Ground-state conditions that use the Hamiltonian: 8 electrons in 6 orbitals of the molecule O=C1OCO1 with its O1–C2 bond stretched to 2.05 Å

The molecule C₂H₂O₃ (SMILES O=C1OCO1, with its heavy atoms numbered from the left), with its O1–C2 bond stretched from 1.17 to 2.05 Å. We keep 8 electrons in 6 localized RHF/6-31G orbitals, and freeze the other 30. Filled in the mean field: 1 = p(O3), 2 = p(O5), 3 = σ(O1–C2), 4 = p(O1). Empty: 5 = σ*(O1–C2), 6 = p(C2).

H = Σ h_pq E_pq + ½ Σ (pq|rs)(E_pq E_rs − δ_qr E_ps), where E_pq = a_p†a_q + b_p†b_q, and a and b annihilate up and down electrons. Our bounds are for this finite model, defined by these rounded integrals, with h_pq = h_qp, (pq|rs) = (qp|rs) = (rs|pq) and all others zero. Repulsion integrals under 4 were replaced by their mean field. All energies are in millihartree.
h11 = −2809, h22 = −2809, h33 = −3114, h44 = −2630, h55 = −2697, h66 = −2736, h12 = −74, h14 = −12, h16 = −102, h24 = −12, h26 = −102, h35 = 49, h46 = −21
(11|11) = 702, (11|22) = 267, (11|33) = 300, (11|44) = 172, (11|55) = 200, (11|66) = 395, (22|22) = 702, (22|33) = 300, (22|44) = 172, (22|55) = 200, (22|66) = 395, (33|33) = 632, (33|44) = 349, (33|55) = 421, (33|66) = 500, (44|44) = 774, (44|55) = 673, (44|66) = 240, (55|55) = 730, (55|66) = 294, (66|66) = 550
(12|12) = 5, (13|13) = 6, (16|16) = 70, (23|23) = 6, (26|26) = 70, (34|34) = 7, (35|35) = 92, (36|36) = 68, (45|45) = 36, (46|46) = 9, (56|56) = 11
(11|12) = −14, (11|14) = −5, (11|16) = −121, (11|26) = 37, (11|35) = −48, (11|46) = 17, (22|12) = −14, (22|16) = 37, (22|24) = −5, (22|26) = −121, (22|35) = −48, (22|46) = 17, (33|12) = 21, (33|14) = 6, (33|16) = 69, (33|24) = 6, (33|26) = 69, (33|35) = −96, (33|46) = 15, (44|12) = 6, (44|14) = −5, (44|16) = 22, (44|24) = −5, (44|26) = 22, (44|35) = 125, (44|46) = −58, (55|12) = 9, (55|16) = 31, (55|26) = 31, (55|35) = 113, (55|46) = −42, (66|12) = 17, (66|14) = 5, (66|16) = 52, (66|24) = 5, (66|26) = 52, (66|35) = −100, (66|46) = 25
(12|16) = 14, (12|26) = 14, (12|35) = −6, (13|23) = 6, (13|36) = 20, (13|56) = −8, (14|16) = 4, (15|36) = −7, (16|26) = 9, (16|35) = −18, (23|36) = 20, (23|56) = −8, (24|26) = 4, (25|36) = −7, (26|35) = −18, (34|36) = 10, (34|45) = 13, (34|56) = −5, (35|46) = −22, (36|56) = −26, (45|56) = −4

We want to raise a lower bound on the energy E of the lowest singlet by using that it is an eigenstate, and not just any state. The variational 2-RDM (two-electron reduced density matrix) lower bound, or bootstrap, is a semidefinite program. Its unknowns are the one- and two-body moments (expectation values), and it minimizes ⟨H⟩ under conditions that the true state meets. The moments that it finds, the minimizer, need not be those of any state. They can be taken real, and averaged over spin rotations and the changes of orbitals' signs that leave H unchanged. They obey the sum rules ⟨N⟩ = 8, ⟨E_pq N⟩ = 8⟨E_pq⟩ and ⟨S²⟩ = 0, with ⟨b_p†a_q S₊⟩ = 0 since S₊ = Σ a_p†b_p annihilates a singlet. The usual conditions are ⟨O†O⟩ ≥ 0 for every O that removes two electrons (the P condition), adds two (Q) or moves one (G), and each splits into a singlet and a triplet block by the spin of O. We first tried the removal, attachment and spin-flip conditions below on top of P, Q and G, with thresholds just under the exact ones, but together they closed under 1% of the gap. So, to give them more to do, we start with P alone. At each step we try further conditions, going on to larger ones, up to a limit, if none gains much. We shortlist them by their results, and from that list keep the cheapest that gains at least nine tenths as much as the best.

For orbital 1, say, α1 = a1†a1, β1 = b1†b1, α1′ = 1 − α1, n1 = E11, m1 = 2 − n1, S1 is its spin, and z1, s1 and d1 project on zero, single and double occupation. A configuration lists the number of electrons in each orbital. The upper bound comes from a trial state, here the lowest singlet eigenvector, at −13763.739. Its main configurations, with their weights rounded down, are 222200 83.2%, 221111 6.9%, 222101 4.0%, 222020 2.7%, 221210 0.73%, 220202 0.52%. Numbers are computed in floating point unless they are called proved. Proved bounds are rounded outwards. Unproved energies and gains can be off by 1 in their last digit, as we round them so that they add up. Working uses the printed numbers, an expectation value given without working uses the unrounded moments, and a 0 may be a small number rounded.

If O takes the state into sectors whose energies are all at least E + Δ, then ⟨O†[H, O]⟩ ≥ Δ⟨O†O⟩. With O a combination of single annihilators (removal) or creators (attachment), this is a matrix condition on the two-body moments, as in the extended Koopmans theorem. For spin flips, O is a combination of the a_p†b_q, and we add the same inequality for O†, which cancels the three-body terms.

We need proved thresholds Δ. The trial state proves E ≤ −13763.738, and P, Q and G prove these bounds on the neighbouring sectors, all rounded outwards.
Removing an electron gives a doublet, at least −13425.008. So removal energies are at least −13425.008 − (−13763.738) ≥ 338.
Adding an electron gives a doublet, at least −13707.794. So attachment energies are at least −13707.794 − (−13763.738) ≥ 55.
Flipping a spin gives a triplet, at least −13779.263. So spin-flip energies are at least −13779.263 − (−13763.738) ≥ −16.

Step 1. P alone gives −17352.387, which leaves a gap of 3588.648. We show a few of the moments, rounded, in units of 10⁻³. We mostly pick ones that differ a lot from the trial state's, or that a test below depends on.
moment | meaning | trial state | minimizer
n5 | electrons in σ*(O1–C2) | 149 | 2769
m3n5 | holes in σ(O1–C2) times electrons in σ*(O1–C2) | 108 | 5538
m4n5 | holes in p(O1) times electrons in σ*(O1–C2) | 184 | 5538
E53 | an electron from σ(O1–C2) to σ*(O1–C2) | 164 | 1841
E61 | an electron from p(O3) to p(C2) | 33 | −474
E53m3 | an electron from σ(O1–C2) to σ*(O1–C2), times holes in σ(O1–C2) | −21 | 1841
E53m4 | an electron from σ(O1–C2) to σ*(O1–C2), times holes in p(O1) | 60 | 3679
Against the trial state, the minimizer changes the terms of H that move no electrons by −2320.50. Among the others, it saves most on moving an electron from σ(O1–C2) to σ*(O1–C2) (−1056.10).

The largest Δ at which each condition holds in the trial state is 433 for removal, 82 for attachment and −4 for spin flips, and in the minimizer 1223, −506 and −8. That leaves out the eigenvectors of the right-hand side's matrix with eigenvalues under 0.0001.

At each step we search separately for broken removal, attachment and spin-flip inequalities, and reserve up to two numbered tests for them in this step, and up to one in each later step, even if other kinds of test promise more. To find the other numbered tests, we scan thousands of simple inequalities at the minimizer, and pick a few that it breaks, favouring short ones with a large estimated gain.

(1) This tests the energy of adding an electron to σ(O1–C2) and σ*(O1–C2), with O = 2 a3† − a5†. We write out the commutator's largest terms, with the moments as plain numbers, and add the others last.
⟨O†[H, O]⟩ = ⟨929 m3n5 − 1861 E53m3 − 709.5 E53m4 − 620 E53m2 − 620 E53m1 − 1675 m3 + 209 m4n5 + …⟩ = 929(5.538) − 1861(1.8414) − 709.5(3.6794) − 620(−2.5559) − 620(−2.5559) − 1675(0.7692) + 209(5.5376) + (−4190.99) ≈ −2045.3
⟨O†O⟩ = ⟨1 + 2 m3 − ½ n5 + 2 E53⟩ = 4.8367
With Δ = 55, ⟨O†[H, O]⟩ − Δ⟨O†O⟩ = −2045.3 − 55(4.8367) ≈ −2311.32, which is impossible. The trial state gives 141.76.

(2) X = n5 − m3 − m4, the electrons in σ(O1–C2), p(O1) and σ*(O1–C2) less 4, takes integer values, so X² ≥ X.
⟨X⟩ = ⟨n5 − m3 − m4⟩ = 2769 − 769 − 1996 = 4
⟨X²⟩ = ⟨m3 + m4 + n5 + 2 z3 + 2 z4 + 2 d5 + 2 m3m4 − 2 m3n5 − 2 m4n5⟩ = 769 + 1996 + 2769 + 2(−231) + 2(996) + 2(0) + 2(1558) − 2(5538) − 2(5538) = −11972
⟨½X(X − 1)⟩ = ½(−11972) − ½(4) = −5988, which is impossible. The trial state gives 130.

Erdahl's T1 condition is ⟨O†O + OO†⟩ ≥ 0 for any sum O of products of three annihilators. The three-body terms cancel. T2 is like T1, but for products of a creator followed by two annihilators. Braces limit O to some orbitals. Three sets in braces give the orbitals for each of O's three factors. Doublet or quartet limits O to that spin. We can ask that a few orbitals have a positive reduced density matrix, with only the electron numbers and spins that the other orbitals can complete. Its higher moments are new unknowns, shared with any other condition on those orbitals.
A condition's cost is its number of Lagrange multipliers: one for an equation or inequality, and r(r + 1)/2 for each spin block with r rows, which makes 2034 for P, Q and G. Its least eigenvalue is that of its matrix at the current minimizer, in the moments' units, with a row for each distinct product of operators. Its gain is the rise in the bound when we add it and solve again. A density matrix has a row for each allowed state. Higher moments are chosen to make the least eigenvalue as large as possible, even where kept conditions share them.
To search for good orbitals for a type of condition, we estimate the gains of many choices, solve with up to three of the most promising, and list the best. Other candidates may just take the orbitals of a numbered test. In all we solve with 14 conditions, and list 12.
condition | cost | least eigenvalue | gain
(2) alone | 1 | – | 797.951
(1) alone | 1 | – | 242.466
removal energies ≥ 338 | 21 | – | 0.000
attachment energies ≥ 55 | 21 | – | 527.551
doublet T1 on {3,4,5} | 36 | −2998 | 1435.563
density matrix of {3,4,5} | 91 | −468 | 1549.159
triplet Q | 120 | −1000 | 1455.300
doublet T2 on {1,2,6}†{3,4}{3,5} | 231 | −8657 | 1245.050
singlet Q | 231 | −2996 | 2671.848
spin-flip energies ≥ −16 | 666 | – | 0.000
triplet G | 666 | −5993 | 1992.962
singlet G | 666 | −11986 | 3513.685
We keep singlet G, and the gap falls to 74.963.

Step 2.
moment | meaning | trial state | minimizer
m4 | holes in p(O1) | 168 | 443
n6 | electrons in p(C2) | 139 | 450
S3·S5 | spin correlation of σ(O1–C2) and σ*(O1–C2) | −51 | −169
E53 | an electron from σ(O1–C2) to σ*(O1–C2) | 164 | 338
E42² | a pair from p(O5) to p(O1) | 2 | 297
With K = n5 + n6 electrons excited, ⟨K(K − 1)⟩/⟨K⟩ would be 1 for double excitations alone. It is 0.87 in the trial state and 1.58 in the minimizer, whose excitations come in larger bunches.

(3) This tests the energy of flipping a spin in p(O3), p(O5) and p(O1), with O = a1†b4 − a2†b4 + a4†b2.
⟨[O†, [H, O]]⟩ = ⟨−1152 E42² + 691.5 m4n5 + 742 E41E42 + 190.5 m4 + (2309/3) S2·S4 − 174.25 m4n6 + 619.25 m2m4 + …⟩ = −1152(0.2965) + 691.5(0.4225) + 742(−0.2341) + 190.5(0.4431) + (2309/3)(−0.104) − 174.25(0.4122) + 619.25(0.1008) + 84.14 ≈ −144.01
⟨O†O + OO†⟩ = ⟨½ m1 + m2 + (3/2) m4 − ½ m1m4 − m2m4 + ⅔ S1·S4 + (4/3) S2·S4 + E21 − (4/3) E21m4 + ⅔ E24E41 − 2 E41E42 + 2 E42²⟩ = 1.4326
With Δ = −16, ⟨[O†, [H, O]]⟩ − Δ⟨O†O + OO†⟩ = −144.01 + 16(1.4326) ≈ −121.09, which is impossible. The trial state gives 152.43. Mixing in 121.09/273.52 ≈ 44% of the trial state would repair it, so alone it can close at most that much of the gap.

(4) The spin of σ(O1–C2) can couple to σ*(O1–C2) only while that holds one electron, and S3·S5 is −¾ in a singlet and ¼ in a triplet. So S3·S5 ≥ −¾ s5.
⟨¾ s5 + S3·S5⟩ = ¾(135) + (−169) ≈ −68, which is impossible. The trial state gives 9.2.

The stability condition is ⟨[O†, [H, O]]⟩ ≥ 0 for every combination O of the E_pq, which keeps N and S and so can't lower the energy.
We solve with 14 conditions, and list 11.
condition | cost | least eigenvalue | gain
(3) alone | 1 | – | 0.026
attachment energies ≥ 55 | 21 | – | 0.000
removal energies ≥ 338 | 21 | – | 0.000
doublet T1 on {4}{3,4}{4,5,6} | 28 | −100 | 12.744
(4) for every choice of orbitals | 30 | – | 2.710
triplet Q | 120 | −52 | 18.613
doublet T2 on {3,5}†{4,5}{4,5,6} | 136 | −112 | 8.160
singlet Q | 231 | −320 | 56.675
stability condition | 666 | – | 0.000
triplet G | 666 | −232 | 20.195
spin-flip energies ≥ −16 | 666 | – | 1.928
The last addition has cut the gain of attachment energies ≥ 55 from 527.551 to 0.000. We keep singlet Q, and the gap falls to 18.288.

Step 3.
moment | meaning | trial state | minimizer
n5 | electrons in σ*(O1–C2) | 149 | 232
z1 | p(O3) empty | 3 | 5
z2 | p(O5) empty | 3 | 5
m3n5 | holes in σ(O1–C2) times electrons in σ*(O1–C2) | 108 | 276
E53 | an electron from σ(O1–C2) to σ*(O1–C2) | 164 | 226
⟨K(K − 1)⟩/⟨K⟩ is 1.44, against 0.87 in the trial state.

(5) This tests the energy of flipping a spin in p(O3) and p(O5), with O = a1†b2 + a2†b1 − a2†b2.
⟨[O†, [H, O]]⟩ = ⟨870 E21² − 898 z1 − 842 z2 − 567 E62m2 − 502 E61m1 − 502 E12E62 + 435 m1m2 + …⟩ = 870(0.0109) − 898(0.0054) − 842(0.0054) − 567(−0.0039) − 502(−0.0039) − 502(0.0039) + 435(−0.0044) + (−3.26) ≈ −2.88
⟨O†O + OO†⟩ = ⟨m1 + 2 m2 − 2 z2 − m1m2 + (4/3) S1·S2 + 2 E21 − 4 m2E21 − 2 E21²⟩ = 0.0018
With Δ = −16, ⟨[O†, [H, O]]⟩ − Δ⟨O†O + OO†⟩ = −2.88 + 16(0.0018) ≈ −2.85, which is impossible. The trial state gives 1.23. So alone it can close at most 2.85/4.08 ≈ 70% of the gap.

(6) This tests the amplitude for moving two electrons from σ(O1–C2) and σ*(O1–C2) to p(O1) and p(C2) with the Q operators u = b3†b5† and v = b4†b6†.
⟨u†u⟩ = ⟨β3′β5′⟩ = ⟨β3′ − β3′β5⟩ = 82 − 88 = −6, which is already impossible
⟨v†v⟩ = ⟨β4′β6′⟩ = ⟨β4′ − β4′β6⟩ = 125 − 96 = 29
⟨u†v⟩ = ⟨b4†b6†b5b3⟩ = 12
For O = 4u − v, ⟨O†O⟩ = 16(−6) + 29 − 8(12) = −163, which is impossible. The trial state gives 64. So alone it can close at most 163/227 ≈ 72% of the gap.

We solve with 11 conditions, and list 9.
condition | cost | least eigenvalue | gain
(6) alone | 1 | – | 0.664
(5) alone | 1 | – | 0.151
removal energies ≥ 338 | 21 | – | 0.000
attachment energies ≥ 55 | 21 | – | 0.000
triplet Q | 120 | −10 | 4.007
doublet T1 on {3,5}{3,4,6}{4,5,6} | 171 | −40 | 8.637
doublet T2 on {3,4}†{3,6}{4,5,6} | 253 | −31 | 4.269
triplet G | 666 | −26 | 1.900
spin-flip energies ≥ −16 | 666 | – | 0.390
We keep doublet T1 on {3,5}{3,4,6}{4,5,6}, and the gap falls to 9.651.

Step 4. The unit is now 10⁻⁴.
moment | meaning | trial state | minimizer
n5 | electrons in σ*(O1–C2) | 1489 | 1984
z2 | p(O5) empty | 28 | 56
m3n5 | holes in σ(O1–C2) times electrons in σ*(O1–C2) | 1083 | 1682
n5n6 | electrons in σ*(O1–C2) times electrons in p(C2) | 786 | 1403
E53 | an electron from σ(O1–C2) to σ*(O1–C2) | 1645 | 1958
Against the trial state, the minimizer changes the terms of H that move no electrons by +18.70. Among the others, it saves most on moving an electron from σ(O1–C2) to σ*(O1–C2) (−13.64).
⟨K(K − 1)⟩/⟨K⟩ is 1.15, against 0.87 in the trial state.

(7) This tests the energy of flipping a spin in p(O3) and p(O5), with O = −a1†b1 + a1†b2 + a2†b1.
⟨[O†, [H, O]]⟩ = ⟨870 E21² − 898 z2 − 842 z1 + 435 m1m2 − 567 E61m1 − 502 E62m2 − 502 E21E61 + …⟩ = 870(0.0112) − 898(0.0056) − 842(0.0056) + 435(−0.0054) − 567(−0.004) − 502(−0.004) − 502(0.004) + (−3.04) ≈ −3.12
⟨O†O + OO†⟩ = ⟨2 m1 + m2 − 2 z1 − m1m2 + (4/3) S1·S2 + 2 E21 − 4 E21m1 − 2 E21²⟩ = 0.0064
With Δ = −16, ⟨[O†, [H, O]]⟩ − Δ⟨O†O + OO†⟩ = −3.12 + 16(0.0064) ≈ −3.02, which is impossible. The trial state gives 1.23. So alone it can close at most 3.02/4.25 ≈ 71% of the gap.

(8) This tests the spins and occupations of σ(O1–C2), p(O1) and σ*(O1–C2) with the T1 operators u = a3a4b5, v = a3b4a5 and w = b3a4a5, writing (u,v) for ⟨u†v + vu†⟩.
(u,u) = ⟨α3α4β5 + α3′α4′β5′⟩ = ⟨β5 + α3′α4′ − α3′β5 − α4′β5⟩ = 992 + 140 − 208 − 601 = 323
(v,v) = ⟨α3β4α5 + α3′β4′α5′⟩ = ⟨α5 + α3′β4′ − α3′α5 − β4′α5⟩ = 992 + 330 − 633 − 601 = 88
(w,w) = ⟨β3α4α5 + β3′α4′α5′⟩ = ⟨α5 + β3′α4′ − β3′α5 − α4′α5⟩ = 992 + 330 − 208 − 548 = 566
(u,v) = ⟨−a4†b5†b4a5⟩ = 53
(u,w) = ⟨−a3†b5†b3a5⟩ = −425
(v,w) = ⟨−a3†b4†b3a4⟩ = −190
For O = u + v + w, (O,O) = 323 + 88 + 566 + 2(53) + 2(−425) + 2(−190) = −147, which is impossible. The trial state gives 9.1.

We solve with 14 conditions, and list 11.
condition | cost | least eigenvalue | gain
(7) alone | 1 | – | 0.114
(8) with any coefficients | 6 | −50 | 0.902
removal energies ≥ 338 | 21 | – | 0.000
attachment energies ≥ 55 | 21 | – | 0.000
doublet T2 on {3,5}†{3}{4,6} | 36 | −42 | 0.155
density matrix of {3,4,5} | 91 | −12 | 4.155
triplet Q | 120 | −53 | 1.789
doublet T2 on {3,4}†{3,6}{4,5,6} | 253 | 19 | 0.000
doublet T1 on {2,6}{3,5}{1,4,6} | 253 | −45 | 0.220
triplet G | 666 | −56 | 0.787
spin-flip energies ≥ −16 | 666 | – | 0.373
We keep the density matrix of {3,4,5}, and the gap falls to 5.496.

Step 5.
moment | meaning | trial state | minimizer
m1n5 | holes in p(O3) times electrons in σ*(O1–C2) | 21 | 167
n5n6 | electrons in σ*(O1–C2) times electrons in p(C2) | 786 | 1164
S3·S5 | spin correlation of σ(O1–C2) and σ*(O1–C2) | −509 | −553
S3·S6 | spin correlation of σ(O1–C2) and p(C2) | 160 | 181
E53 | an electron from σ(O1–C2) to σ*(O1–C2) | 1645 | 1779
⟨K(K − 1)⟩/⟨K⟩ is 1.09, against 0.87 in the trial state.

(9) W = 3 S3·S5 − 5 S3·S6 vanishes unless σ(O1–C2) has an unpaired electron. If only orbital 5 has one too, W ≥ −9/4, and if only 6 has, W ≥ −5/4. If both have, W is −½ in the quartet and −3 or 4 in the doublets. So W ≥ −3 s3.
⟨3 s3 + 3 S3·S5 − 5 S3·S6⟩ = 3(816) + 3(−553) − 5(181) = −116, which is impossible. The trial state gives 76. So alone it can close at most 116/192 ≈ 60% of the gap.

T2′ extends T2 by letting each of its two squares add its own single annihilators, on any of the same orbitals, to O.
We solve with 29 conditions, and list 12. From a long list like this one we also drop some at random, but never the best of all.
condition | cost | least eigenvalue | gain
(9) alone | 1 | – | 0.196
attachment energies ≥ 55 | 21 | – | 0.000
removal energies ≥ 338 | 21 | – | 0.000
triplet Q | 120 | −35 | 0.481
(9) for every choice of orbitals | 120 | – | 0.196
T2′ on {4,6}†{3,5}{4,6} | 336 | −57 | 1.215
density matrix of {3,4,5,6} | 507 | −4.9 | 4.093
triplet G | 666 | −47 | 0.522
spin-flip energies ≥ −16 | 666 | – | 0.000
T1 on {2,3,4,5,6} | 875 | −49 | 0.829
doublet T1 on {3,4,5,6}{3,4,5,6}{1,2,4,5,6} | 1378 | −64 | 1.337
T2′ on {3,4,6}†{3,5,6}{4,5,6} | 1446 | −65 | 2.092
We keep the density matrix of {3,4,5,6}, and the gap falls to 1.403.

How much does the threshold matter? The least attachment energy, from the sectors' lowest eigenvalues, is 71.9. We impose the attachment condition with several thresholds, valid or not.
Δ | bound at the start | with our other additions
−145 | −17088.865 | −13765.142
55 | −16824.836 | −13765.142
87 | −16775.097 | −13765.141
132 | −16709.094 | −13758.894
182 | −16641.398 | over 100 above the trial state
From Δ = 132 on, a result lies above the trial state's −13763.739. So a threshold that is only guessed can give a false bound.

Our five additions cost 1666. Leaving out each addition in turn would lose 119.822, 21.319, 0.000, 0.000 and 4.093. So doublet T1 on {3,5}{3,4,6}{4,5,6}, for one, could now be dropped. For comparison, P, Q and G leave 13.383 alone, or 0.479 with all of T2′.

For the conditions that we kept, the Lagrange multipliers write H as a constant plus terms with nonnegative expectation values (a sum-of-squares certificate, too long to print). Rounding them and the trial state, checking in exact arithmetic and rounding the result outwards proves −13765.143 ≤ E ≤ −13763.738.
Evaluating the certificate in the trial state shows where the remaining gap is, rounded so as to add up: 0.858 in singlet G, 0.219 in singlet Q, 0.007 in the density matrix of {3,4,5} and 0.319 in the density matrix of {3,4,5,6}. The other conditions have under 0.001 each.